Sharing out the kinetic energy in H₆⁵⁺ as a piece of the face-centred cubic lattice

Nuclei 1–6, each of charge 1, are fixed at (0,0,0), (0,1,1), (0,2,0), (1,1,2), (2,0,2) and (2,2,2), in units of 1/√2. An electron in ℝ³, at distances r₁, …, r₆ from them, has H = −½Δ − 1/r₁ − … − 1/r₆ in atomic units. How well do fragments of fewer than 6 nuclei bound its ground energy E from below?

Bounds are rounded outwards (lower ones down, upper ones up). Gaps, and the percentages of them closed, come from the printed bounds.

The point group C₂v makes the sites within {1,3,5,6} and {2,4} equivalent. The distances are
site | to 1 | to 2 | to 3 | to 4 | to 5 | to 6
1 | 0 | 1 | 1.41 | 1.73 | 2 | 2.45
2 | 1 | 0 | 1 | 1 | 1.73 | 1.73

If H is an average of Hamiltonians with charges on fewer sites, E is at least the average of their ground energies, since H's ground state is a trial state for each of these fragments. If each fragment's weight is shared among its images under C₂v, it's enough to match the total charges 4 on {1,3,5,6} and 2 on {2,4}. Single atoms do best with charge 6 each and the weights 2/3 and 1/3, which gives E ≥ −18. For more sites, a search with linear programs picks weights, and charges in steps of 0.5. Beyond pairs it skips some sets of sites, favouring the most spread out. Pairs are certified in spheroidal coordinates, larger fragments by Birman–Schwinger.

With nearest-neighbour pairs:
−½Δ − 4/r₁ − 2/r₂ (sites 1 apart) ≥ −10.049, weight 1
Its images average to H, so E ≥ −10.049.

With all pairs:
−½Δ − 3/r₁ − 3/r₄ (sites 1.73 apart) ≥ −6.425, weight 2/3
−½Δ − 3/r₁ − 3/r₆ (sites 2.45 apart) ≥ −5.764, weight 1/3
The charges add up: (2/3)(3) + (1/3)(6) = 4 on {1,3,5,6}; (2/3)(3) = 2 on {2,4}. So E ≥ −(2/3)(6.425) − (1/3)(5.764) ≥ −6.205.

With triples:
−½Δ − 2/r₁ − 2/r₃ − 2/r₄ (sites 1.41, 1.73, 1.73 apart) ≥ −5.074, weight 1
Its images average to H, so E ≥ −5.074.

With quadruples:
−½Δ − 1.5/r₁ − 1.5/r₂ − 1.5/r₄ − 1.5/r₆ (sites 1, 1.73, 2.45, 1, 1.73, 1 apart) ≥ −5.208, weight 3/11
−½Δ − 1/r₁ − 1.5/r₂ − 1.5/r₅ − 1.5/r₆ (sites 1, 2, 2.45, 1.73, 1.73, 1.41 apart) ≥ −4.089, weight 6/11
−½Δ − 1.5/r₁ − 2/r₂ − 2/r₅ − 2/r₆ ≥ −6.106, weight 2/11
The charges add up: (3/11)(3) + (6/11)(4) + (2/11)(5.5) = 4 on {1,3,5,6}; (3/11)(3) + (6/11)(1.5) + (2/11)(2) = 2 on {2,4}. So E ≥ −(3/11)(5.208) − (6/11)(4.089) − (2/11)(6.106) ≥ −4.761.

All 6 nuclei together, with 13 Sturmian shells each, give −4.5397 ≤ E ≤ −4.5366 in 1.9 s. Gaps are measured from −4.5366.
fragments | site sets tried | lower | gap/(−E) | previous gap closed | added time
atoms | 2 | −18 | 297% | – | –
nearest-neighbour pairs | 2 | −10.049 | 122% | 59% | 0.1 s
all pairs | 6 | −6.205 | 37% | 70% | 0.1 s
triples | 5 | −5.074 | 12% | 68% | 7.4 s
quadruples | 6 | −4.761 | 4.9% | 58% | 22 s

By weight, the chosen pairs are 1.97 apart, against 1.58 over all 15 pairs. Searching again without one pair and its equivalents takes −6.205 to −6.576 for {1,4} and −6.320 for {1,6}. The pair bound lets each fragment choose its own state, with these uncertified moments:
state | ⟨−½Δ⟩ | ⟨1/r⟩ at 1,3,5,6 | ⟨1/r⟩ at 2,4
{1,4}, charges 3, 3 | 4.00 | 1.74 | 1.74
{1,6}, charges 3, 3 | 4.32 | 1.68 | –
all 6 | 1.3 | 0.812 | 1.28
On average they pay 4.11 of kinetic energy for 10.3 of attraction, where the real state pays 1.3 for 5.8.

The nuclei repel by at least 10.54, so the −10.049 from nearest-neighbour pairs, unlike the atoms' bound, puts this geometry above −0.5, the energy of hydrogen and 5 distant bare nuclei.